Inner projections for two charged anyons with statistics parameter 1/5 in a trap

Two anyons in a plane gain the phase exp(iπα), α = 1/5, on exchange, and their wavefunction vanishes at contact. They have H = ½(p₁² + p₂² + r₁² + r₂²) + V in oscillator units, with V = 0.3/r at distance r. E is the lowest level with relative angular momentum α and an unexcited centre of mass.

Bounds are rounded outwards (lower ones down, upper ones up). Gaps come from the printed numbers.

Write the state as f(r) times the free r^(1/5) exp(−r²/4). On f, H = 11/5 + K + V, and means ⟨…⟩ have the weight r^(7/5) exp(−r²/2). Here Krᵏ = k rᵏ − k(k + 2/5) rᵏ⁻², so Kr = −(7/5)/r + r and Kr² = −24/5 + 2r². Its levels are 0, 2, 4, … ⟨Krᵏ⟩ = 0 and ⟨r⟩ = μ = √2 Γ(17/10)/Γ(6/5) ≈ 1.399535 give ⟨r⁻¹⟩ = (5/7)μ, ⟨r²⟩ = 12/5, ⟨r³⟩ = (17/5)μ, ⟨r⁴⟩ = 264/25 and ⟨r⁵⟩ = (459/25)μ.

Schwarz's inequality gives V ≥ |g⟩⟨g|/⟨g²/V⟩ for any g. Choosing g = (K − ε)f makes this weaker repulsion solvable: it lifts as many of K's levels above ε as the quadratic form G = ⟨fg⟩ + ⟨g²/V⟩ has negative directions. Try f = 1 + (3/14)r, with Kf = −(3/10)/r + (3/14)r and 1/V = r/0.3:
⟨f²⟩ = ⟨1 + (3/7)r + (9/196)r²⟩ = 1 + (3/7)μ + 27/245 = 272/245 + (3/7)μ
⟨f Kf⟩ = ⟨−(3/10)/r − 9/140 + (3/14)r + (9/196)r²⟩ = −(3/14)μ − 9/140 + (3/14)μ + 27/245 = 9/196
⟨rf²⟩ = ⟨r + (3/7)r² + (9/196)r³⟩ = μ + 36/35 + (153/980)μ = 36/35 + (1133/980)μ
⟨rf Kf⟩ = ⟨−3/10 − (9/140)r + (3/14)r² + (9/196)r³⟩ = −3/10 − (9/140)μ + 18/35 + (153/980)μ = 3/14 + (9/98)μ
⟨r(Kf)²⟩ = ⟨(9/100)/r − (9/70)r + (9/196)r³⟩ = (9/140)μ − (9/70)μ + (153/980)μ = (9/98)μ.
So G ≈ 0.47435 − 3.9954ε + 8.8220ε², which is never negative and proves nothing. This f has the exact cusp, so (K + V)f = 9/140 + (3/14)r, with mean 0.28869 and variance 0.00607. Temple's bound with the free level 2 is 0.285.

At ε = 0.285, one level must be lifted:
f = 1 + 0.18r − 0.015r²
g = −0.252/r − 0.213 + 0.1287r − 0.025725r²
⟨fg⟩ ≈ ⟨−0.252/r − 0.25836 + 0.09414r + 0.000636r² − 0.006561r³ + 0.000385875r⁴⟩ ≈ −0.404143
⟨g²/V⟩ ≈ ⟨0.21168/r + 0.35784 − 0.064986r − 0.139536r² + 0.0917418r³ − 0.0220721r⁴ + 0.00220592r⁵⟩ ≈ 0.403760.
G ≈ −0.000383 < 0, so E − 11/5 ≥ 0.285. Bazley's projection on 1, 2, 4, 8 and 16 of K's eigenfunctions gives 0.214, 0.243, 0.260, 0.270 and 0.2767.

Building f from the first n of 1, r, r², …, with Rayleigh–Ritz in the same, encloses E − 11/5. Gaps are relative to V's shift of this level, about 0.286.
n | lower | upper | gap | time
2 | 0.2800 | 0.2862 | 2.2% | 7 ms
3 | 0.28526 | 0.28581 | 0.19% | 8 ms
4 | 0.285731 | 0.285785 | 0.019% | 10 ms
6 | 0.28578280 | 0.28578339 | 0.00021% | 20 ms
8 | 0.2857833690 | 0.2857833757 | 2.3×10⁻⁶% | 30 ms
So 2.4857833690 ≤ E ≤ 2.4857833757.